The saturation field of the extended Hubbard model on the Union Jack lattice

Spin-½ electrons move on an infinite two-dimensional lattice with sites A and B in each cell. Each cell's bonds, with the far end's cell offset in brackets, are of two types:
  α (half-diagonals): A–B, B–A(1,0), B–A(0,1), B–A(1,1), with t = 1, V = 1
  β (sides): A–A(1,0), A–A(0,1), with t = 0.5, V = 0.5
Coordination numbers are 8 for A, and 4 for B.

  H = Σ_bonds [−t T_ij + V q_i q_j] + Σ_sites (U/2) q_i²,

with T_ij = Σ_σ (c†_iσ c_jσ + h.c.) and q_i = n_i − 1. Here U = 5. There is n = 1 electron per site. A field adds −ω times the total Sᶻ. What is the least ω = ω_c at which the state with all spins up is a ground state?

Bounds are rounded outwards (lower ones down, upper ones up), and Lanczos's values of Δ up. Percentages come from the printed bounds.

A lower bound on ω_c. The polarized state cannot hop, and is an eigenstate of H with energy 0 per site. If one flipped spin changes H by Δ, a dilute gas of them wins for ω < −Δ. Apply S⁻_A − S⁻_B, summed over the cells R with phase exp(ik·R) at k = (0, 0). Lanczos's recursion from this state has the diagonal elements 0, 4, 205/43, ≈5.0931, ≈4.9439 and squared couplings 16, 21.5, 29871/1849, ≈18.559. Numbers marked ≈ are rounded from exact fractions, which the later steps use. Two vectors give Δ = 2 − √(4 + 16) ≤ −2.4721, and further ones −3.3772, −3.6522 and −3.7621.
A larger basis has every configuration, up to translation, that H reaches in a few steps from a flip within one site. With 158 of them, the lowest Δ is about −3.824 at k = (0, 0), −3.392 at (0, π/2), −2.278 at (0, π), −3.462 at (π/3, π/3), −2.791 at (2π/3, 2π/3), −2.554 at (π, π/2) and −2.869 at (π, π). At k = (0, 0) the proved bounds are:
steps | configurations | ω_c is at least
1 | 14 | 2.8495
2 | 46 | 3.6586
3 | 94 | 3.7903
4 | 158 | 3.8243
6 | 334 | 3.8378
9 | 718 | 3.8394
Going on to 878 configurations adds nothing at this precision.
The flip can also fall apart. A hole at k = (0, 0) changes H by at most −0.6231, and a distant down electron at k = (0, 0) by at most −2.6231, so ω_c ≥ 3.2462, which is no better.

An upper bound. Spread the terms of one cell of H − ωSᶻ − μ Σ q_i over equivalent places in a cluster operator h, or in several (I, II, …). The whole is then a positive sum of symmetric copies of these, so if all spins up is lowest in each, it is an exact ground state. The table has the least ω for which this was proved, with each type of term's total shared equally and with the shares optimized. In equal sharing, each of several clusters counts once for every symmetric copy that it has per cell. Sites are named by position, so B10 is site B of cell (1,0).
row | sites | bonds | equal weights | optimized | excess over 3.8394 | seconds
(a) | A00 B00; A00 A01 | 1α; 1β | 11.482 | 10.199 | 166% | <0.1
(b) | A00 B00 A01 | 2α 1β | 6.531 | 6.531 | 70% | <0.1
(c) | B00 A01 B01 A11 | 4α 1β | 6.005 | 6.005 | 56% | <0.1
(d) | A00 B00 A01 A10 | 3α 2β | 5.983 | 5.820 | 52% | 0.1
(e) | A00 B00 A01 A10 A11 | 4α 4β | 5.380 | 5.380 | 40% | 0.1
(f) | B00 A01 B01 A10 B10 A11 | 7α 2β | 5.851 | 5.259 | 37% | 0.8
(g) | A00 B00 A01 B01 A10 A11 | 6α 4β | 6.112 | 5.158 | 34% | 0.9
(h) | B00 A01 B01 A02 B02 A11 A12 | 8α 4β | 5.866 | 5.034 | 31% | 3
(i) | A00 B00 A01 B01 A02 A10 A11 | 7α 5β | 5.855 | 4.998 | 30% | 4

Row (a), with sites numbered from 1 as listed, has bonds α 12 in I and β 12 in II. At ω = 10.2 and μ = 0, take
  h on I = −4 T_12 + 0.846 q_1² + 2.5 q_2² + 4 q_1 q_2 − 6.8 Sᶻ_1 − 10.2 Sᶻ_2.
  h on II = −T_12 + 1.654(q_1² + q_2²)/2 + q_1 q_2 − 3.4(Sᶻ_1 + Sᶻ_2)/2.
All spins up has −8.5 and −1.7. With Sᶻ lower by ½, 1, 3/2, … the lowest levels exceed that by about 1.59, 0.001, 10.42, 17.00 on I; 0.68, 0.0004, 2.38, 3.40 on II. So ω_c ≤ 10.2. The table's 10.199 has a separate certificate, not shown, with less rounded coefficients.

Row (b) has bonds α 12 23, β 13. At ω = 6.54 and μ = 0.642, take
  h = −4(T_12 + T_23)/2 − T_13 + 2.5(q_1² + q_3²)/2 + 2.5 q_2² + 4(q_1 q_2 + q_2 q_3)/2 + q_1 q_3 − 0.642(q_1 + q_3)/2 − 0.642 q_2 − 6.54(Sᶻ_1 + Sᶻ_3)/2 − 6.54 Sᶻ_2.
All spins up has −6.54. The levels exceed that by about 0.003, 0.006, 1.80, 3.08, 8.69, 13.08. So ω_c ≤ 6.54. The table's 6.531 has a separate certificate.

Row (f) has bonds α 12 14 16 23 36 45 56, β 26 46. At ω = 5.26 and μ = −0.683, take
  h = −0.936(T_12 + T_14)/2 − 2.263 T_16 − 0.226(T_23 + T_45)/2 − 0.575(T_36 + T_56)/2 − (T_26 + T_46)/2 + 0.393(q_2² + q_4²)/2 + 2.107 q_6² + 2.18 q_1² + 0.32(q_3² + q_5²)/2 + 1.541(q_1 q_2 + q_1 q_4)/2 − 0.141 q_1 q_6 + 0.025(q_2 q_3 + q_4 q_5)/2 + 2.575(q_3 q_6 + q_5 q_6)/2 + (q_2 q_6 + q_4 q_6)/2 + 0.517(q_2 + q_4)/2 + 0.166 q_6 + 0.77 q_1 − 0.087(q_3 + q_5)/2 − 1.516(Sᶻ_2 + Sᶻ_4)/2 − 3.744 Sᶻ_6 − 4.212 Sᶻ_1 − 1.048(Sᶻ_3 + Sᶻ_5)/2.
All spins up has −5.26. The levels exceed that by about 0.11, 0.0001, 0.00005, 0.001, 0.07, 0.58, 0.97, 1.53, 2.35, 3.41, 7.88, 10.52. So ω_c ≤ 5.26. The table's 5.259 has a separate certificate.

Row (g) has bonds α 12 23 25 26 34 46, β 13 15 36 56. At ω = 5.16 and μ = −0.224, take
  h = −0.93(T_12 + T_25)/2 − 1.748(T_23 + T_26)/2 − 1.322(T_34 + T_46)/2 − 0.715(T_13 + T_56)/2 − 0.029 T_15 − 0.256 T_36 + 0.418(q_1² + q_5²)/2 + 2.082(q_3² + q_6²)/2 + 2.241 q_2² + 0.259 q_4² + 2.28(q_1 q_2 + q_2 q_5)/2 + 2.28(q_2 q_3 + q_2 q_6)/2 − 0.56(q_3 q_4 + q_4 q_6)/2 + 0.55(q_1 q_3 + q_5 q_6)/2 − 0.069 q_1 q_5 + 0.519 q_3 q_6 + 0.157(q_1 + q_5)/2 + 0.067(q_3 + q_6)/2 + 0.204 q_2 + 0.02 q_4 − 1.217(Sᶻ_1 + Sᶻ_5)/2 − 3.943(Sᶻ_3 + Sᶻ_6)/2 − 3.457 Sᶻ_2 − 1.703 Sᶻ_4.
All spins up has −5.16. The levels exceed that by about 0.0003, 0.0007, 0.0008, 0.28, 0.55, 0.90, 2.06, 2.99, 4.37, 5.44, 8.53, 10.32. So ω_c ≤ 5.16. The table's 5.158 has a separate certificate.

Row (i) is best, and equal weights reach only 5.38. Result: 3.8394 ≤ ω_c ≤ 4.998. So no larger complex can lie more than 1.1586 per flip below the best of the trial states. The upper bound comes from row (i), by a separate certificate that is not shown.